4 + 4 unequal charges on the sphere S² with the Riesz repulsion 1/r²

8 classical particles lie on the unit sphere in ℝ³: 4 of kind A with charge q = 1 and 4 of kind B with charge q = 3. A pair at chord distance r has the energy qq′ times 1/r². Enclose the lowest total energy E₀.

Bounds are rounded outwards (lower ones down, upper ones up). Gaps come from the printed bounds.

With t = x·y = 1 − r²/2, two unit charges have f(t) = 1/(2 − 2t). The zonal polynomials of S² are P₁ = t, P₂ = (3t² − 1)/2, P₃ = (5t³ − 3t)/2, P₄ = (35t⁴ − 30t² + 3)/8, … By the addition theorem, Σ_ij z_i z_j P_k(t_ij) ≥ 0 for any weights z.

First take z = q. Then any h = Σ c_k P_k ≤ f with c₁, c₂, … ≥ 0 gives E₀ ≥ [256c₀ − 40h(1)]/2, as Σq = 16 and Σq² = 40. That is the Delsarte–Yudin problem for M = 32/5 ≈ 6.4 equal particles. If their low multipoles vanished, a particle's partners would have Σ t^j = M⟨t^j⟩ − 1, with the uniform average ⟨t^j⟩, that is −1, 1.1333, −1, 0.28, … The best h of degree m touches f at the nodes t of their Gauss or Radau rule, with weights w, and proves 20 Σ w f. The table uses the unrounded t and w.
m | t (w) | f(t) | lower bound
1 | −5/27 (5.4) | 0.4219 | 45.56
2 | −1 (1.13), 1/33 (4.27) | 0.2500, 0.5156 | 49.68
3 | −0.895 (1.39), 0.062 (4.01) | 0.2638, 0.5331 | 50.06

A single h touches f at the same t for all pairs, whatever their charges. Instead give pairs of the kinds a and b their own h_ab = c_ab + Σ G_k[a, b] P_k ≤ f. If the matrices G_k are positive semidefinite, each multipole term T_k = ½ Σ_ij q_i q_j G_k[a_i, a_j] P_k(t_ij) is nonnegative, and E is a constant plus Σ_pairs qq′(f − h_ab) + Σ T_k. A certificate of degree 3, checked in interval arithmetic, is
h_AA = 0.74374 + 0.963 P₁ + 0.6883 P₂ + 0.3221 P₃
h_AB = 0.68033 + 0.7107 P₁ + 0.3797 P₂ + 0.1105 P₃
h_BB = 0.60291 + 0.5246 P₁ + 0.2095 P₂ + 0.038 P₃
The G_k pass an exact positivity test, with determinants 9.5×10⁻⁵, 2.7×10⁻⁵, 3.0×10⁻⁵. The constant is qq′c_ab for each pair, less ½q² Σ_k G_k[a, a] for each particle:
E₀ ≥ 6 × 0.74374 + 48 × 0.68033 + 54 × 0.60291 − 2 × 1.9734 − 18 × 0.7721 = 51.83082.

Semidefinite programs give the best certificates. The middle columns are the dual optimum's nearest shell with at least 0.05 partners, as t (partners), and are uncertified.
degree | A around A | A around B | B around B | lower bound | seconds
1 | 0.02 (3) | −0.114 (4) | −0.268 (3) | 45.89 | 0.06
2 | 0.342 (1.49) | 0.142 (3.5) | −0.117 (2.27) | 50.56 | 0.08
3 | 0.528 (1.2) | 0.241 (2.86) | −0.136 (2.42) | 51.8356 | 0.1
4 | 0.508 (1.36) | 0.245 (2.74) | −0.125 (2.43) | 51.8596 | 0.1
7 | 0.483 (1) | 0.242 (3) | −0.076 (2) | 51.9065 | 0.2
14 | 0.483 (1) | 0.242 (3) | −0.076 (2) | 51.9065 | 0.5

The best of 800 numerical descents (point group D2d) has its nearest pairs in these ranges (up to four in a row).
pairs | t (partners) | energy of all such pairs
A around A | 0.48 (1), −0.74 (2) | 3.08778
A around B | 0.25 to 0.24 (3), −0.73 (1) | 27.22883
B around B | −0.08 (2), −0.85 (1) | 21.59042
So 51.9065 ≤ E₀ ≤ 51.9071. Relative to the upper bound, the gap is 3.6% with a single h of degree 3, and with matrices 12% at degree 1, 2.6% at 2, 0.14% at 3, 0.092% at 4, 0.0012% at 7 and 0.0012% at 14.